Sums of squares for a spin-½ chain with XX, XZ, ZX and Z terms

Each site n ∈ ℤ has a spin ½, with Pauli matrices Xₙ, Yₙ, Zₙ, and

H = Σₙ [XₙXₙ₊₁ − 0.5 (XₙZₙ₊₁ + ZₙXₙ₊₁) − Zₙ].

Bound the ground-state energy per site, e, by writing H as a constant plus squares.

Bounds are rounded outwards (lower ones down, upper ones up), but values after ≈ are rounded to the nearest. Gaps come from the printed numbers.

Term by term, e ≥ −3. Anticommuting terms do better, with a term shared among its translates where that helps: (X₁X₂ − 0.5X₁Z₂ − Z₁)² = 2.25 and (−0.25Z₁X₂ − 0.25Z₂X₃)² = 0.125, so e ≥ −1.5 − √0.125 ≥ −1.854.

A square A†A has a nonnegative mean, and a Pauli string's lies in [−1, 1]. Write ≃ for equality once summed over translates.
A = 10 − 2X₂ − 5Z₂ − 3X₁Z₂ + 6X₂X₃ − 3Z₂X₃ − X₂X₄ has A†A = 184 + 30X₁ − 40X₂ − 100Z₂ + 6X₃ + 4X₄ − 60X₁Z₂ + 120X₂X₃ − 60Z₂X₃ − 12X₃X₄ + 18X₁X₃ − 20X₂X₄ ≃ 184 − 100Z₁ + 108X₁X₂ − 60X₁Z₂ − 60Z₁X₂ − 2X₁X₃.
The summand of H is then ≃ (1/120) A†A − 23/15 − (1/6) Z₁ + (1/10) X₁X₂ + (1/60) X₁X₃, so e ≥ −23/15 − 1/6 − 1/10 − 1/60 = −109/60 ≈ −1.8167.

A better choice:
B = 11 − 4X₂ + 4iY₂ − 11Z₂ − 7iX₁Y₂ + 7X₂X₃ has B†B = 372 − 56X₁ − 176X₂ − 210Z₂ − 56X₃ + 154X₁X₂ − 56X₁Z₂ + 154X₂X₃ − 56Z₂X₃ + 98X₁Z₂X₃ ≃ 372 − 288X₁ − 210Z₁ + 308X₁X₂ − 56X₁Z₂ − 56Z₁X₂ + 98X₁Z₂X₃.
C = 2 + 2X₂ + 2iY₂ − 2Z₃ + iX₁Y₂ + 2X₂X₃ − Z₃X₄ has C†C = 22 + 4X₁ + 8X₂ − 8Z₂ + 8X₃ − 8Z₃ + 4X₄ − 4X₁Z₂ + 8X₂X₃ − 8X₂Z₃ − 8Z₂X₃ − 4Z₃X₄ − 4X₁Z₂X₃ − 4X₂Z₃X₄ ≃ 22 + 24X₁ − 16Z₁ + 8X₁X₂ − 12X₁Z₂ − 12Z₁X₂ − 8X₁Z₂X₃.
The summand of H is then ≃ (1/404) B†B + (3/101) C†C − 159/101 − (1/202) Z₁ − (1/202) X₁Z₂ − (1/202) Z₁X₂ − (1/202) X₁Z₂X₃, so e ≥ −159/101 − 1/202 − 1/202 − 1/202 − 1/202 = −161/101 ≈ −1.5941.

Matrix-product states of bond dimension χ give e ≤ −1.478 (χ = 2), −1.4813 (χ = 4) and −1.4814 (χ = 8 to 32). From its unrounded means, the best has ⟨B†B⟩ = 13.2 and ⟨C†C⟩ = 2.3. With their weights these contribute 0.033 + 0.068 = 0.101 to its excess of about 0.113 over −161/101, and the leftover strings the rest. The best product state found has −1.4254, which puts the correlation energy at about 0.0560. Gaps to −1.4814 below are fractions of that.

A semidefinite program finds the best squares built from all strings, of limited length, in a window of sites, with leftover terms of H bounded by their size:

most factors | most sites spanned | window | strings | e ≥ | gap | time
1 | 1 | 4 | 13 | −1.659 | 317% | 0.02 s
1 | 1 | 12 | 37 | −1.645 | 292% | 0.03 s
2 | 2 | 4 | 40 | −1.528 | 83% | 0.03 s
2 | 2 | 10 | 112 | −1.496 | 26% | 0.4 s
2 | 3 | 6 | 100 | −1.501 | 35% | 0.3 s
3 | 3 | 4 | 112 | −1.528 | 83% | 0.2 s
3 | 3 | 6 | 208 | −1.501 | 35% | 2 s
2 | 3 | 10 | 184 | −1.4899 | 15% | 2 s

So −1.4899 ≤ e ≤ −1.4814. The lower bound comes from the row (2, 3, 10), by a separate certificate that is not printed. The row (2, 2, 10) falls from −1.496 to −1.501 when the squares may not use Yₙ anywhere, −1.499 without Xₙ, −1.499 without XₙXₙ₊₁, −1.498 without Zₙ, −1.497 without ZₙXₙ₊₁, −1.497 without the identity, −1.497 without XₙYₙ₊₁ and −1.497 without YₙXₙ₊₁. Other strings, which it uses no more than these, were not tested.

uncertified mean | best row's optimum | trial state
XₙXₙ₊₁ | −0.509 | −0.473
XₙZₙ₊₁ | 0.378 | 0.376
ZₙXₙ₊₁ | 0.378 | 0.376
Zₙ | 0.603 | 0.632
Xₙ | 0.205 | 0.212
XₙZₙ₊₁Xₙ₊₂ | 0.268 | 0.235